A particle in a heptomino

A · · ·
B C D E
F G · ·

A to G are unit squares. Bound the lowest eigenvalue λ of the continuum −∇² in the lettered region, with ψ = 0 on its walls. Which shared edges matter most to the lower bound?

Bounds are rounded outwards (lower ones down, upper ones up). Gaps, losses and percentages come from the printed bounds.

Enlarging the region lowers λ, so the enclosing 4×3 box gives λ ≥ π²(1/16 + 1/9) ≥ 1.713. Rounding it into a disc of the same area 7 also lowers it (Faber–Krahn), so λ ≥ 2.4048²π/7 ≥ 2.595. Along a wall-to-wall chord of length ℓ, the kinetic energy is at least π²/ℓ² per unit probability. Summed over the axis-parallel chords through a point, 1/ℓ² is 1/16 + 1/9 = 25/144 in B; 1/16 + 1/4 = 5/16 in C; 1/9 + 1/4 = 13/36 in F; 1/4 + 1/4 = 1/2 in G; 1/16 + 1 = 17/16 in D and E; 1/9 + 1 = 10/9 in A. So λ ≥ 25π²/144 ≥ 1.713.

The inscribed 2×2 rectangle BCFG gives λ ≤ π²/2 ≤ 4.935. A better trial state mixes the normalized ground states of three rectangles, each extended by zero: u₁ on BCFG (2×2, level 4.935), u₂ on BCDE (4×1, level 10.49) and u₃ on ABF (1×3, level 10.97). Where they overlap, (∫uᵢuⱼ, ∫∇uᵢ·∇uⱼ) is (0.360, 1.12) for u₁u₂; (0.486, 1.74) for u₁u₃; (0.171, 0.295) for u₂u₃. These are rounded to the safe side, and ψ = 10u₁ + u₂ + u₃ has ∫ψ² ≥ 119.262 and ∫|∇ψ|² ≤ 572.75, so λ ≤ 4.803.

Hersch's method gives each shared edge its own number p, and adds p∫ψ² over that edge to the energy on one side and −p∫ψ² on the other, which changes nothing in total. Each square then separates into intervals with these Robin coefficients at their ends (∞ at walls), and λ is at least the lowest square's level. The table gives each interval's two coefficients and its ground state, with rounded constants and coordinates measured within the square, and adds up the exact levels, each rounded down.

square | x ends: ground state | y ends: ground state | level ≥
A | (∞, ∞): sin(πx) | (−2.4, ∞): sinh(2.36(1−y)) | 9.86 − 5.56 = 4.30
B | (∞, 0.1): sin(1.63x) | (0.2, 2.4): sin(1.25(1−y) + 0.48) | 2.66 + 1.56 = 4.22
C | (−0.1, 2.3): sin(1.05(1−x) + 0.43) | (0.4, ∞): sin(1.79(1−y)) | 1.09 + 3.20 = 4.29
D | (−2.3, 2.4): sinh(2.30(1−x) + 1.9) | (∞, ∞): sin(πy) | −5.29 + 9.86 = 4.57
E | (−2.4, ∞): sinh(2.36(1−x)) | (∞, ∞): sin(πy) | −5.56 + 9.86 = 4.30
F | (∞, −0.1): sin(1.50x) | (∞, −0.2): sin(1.43y) | 2.26 + 2.05 = 4.31
G | (0.1, ∞): sin(1.63(1−x)) | (∞, −0.4): sin(1.26y) | 2.66 + 1.59 = 4.25

Hence λ ≥ 4.22, set by B. Subdividing tightens this. Each row below uses the optimal p on its grid for the lower bound, and Rayleigh–Ritz with piecewise biquadratic functions for the upper one. Graded parts grow as 1:3:5:… from both ends.

parts per side | numbers p | functions | lower | upper | gap/upper | time
1 | 7 | 15 | 4.28 | 4.58 | 6.6% | 7 ms
2 equal | 42 | 85 | 4.35 | 4.52 | 3.8% | 10 ms
4 equal | 196 | 393 | 4.423 | 4.499 | 1.7% | 30 ms
8 equal | 840 | 1681 | 4.459 | 4.494 | 0.78% | 80 ms
8 graded | 840 | 1681 | 4.474 | 4.491 | 0.38% | 70 ms
16 graded | 3472 | 6945 | 4.4851 | 4.4897 | 0.10% | 0.4 s

The certificate's 4.22 closes 86% of the gap between Faber–Krahn's 2.595 and the upper bound 4.4897.

The undivided squares give 4.285 with optimal p. Here one edge at a time is held at p = 0, a plain Neumann cut, and the others are re-optimized.

edge | size of its best p | λ ≥ | loss
A–B | 2.41 | 3.832 | 0.453
C–D | 2.36 | 3.846 | 0.439
C–G | 0.46 | 4.092 | 0.193
B–C | 0.19 | 4.249 | 0.036
F–G | 0.19 | 4.264 | 0.021
B–F | 0.12 | 4.277 | 0.008
D–E | 2.41 | 4.282 | 0.003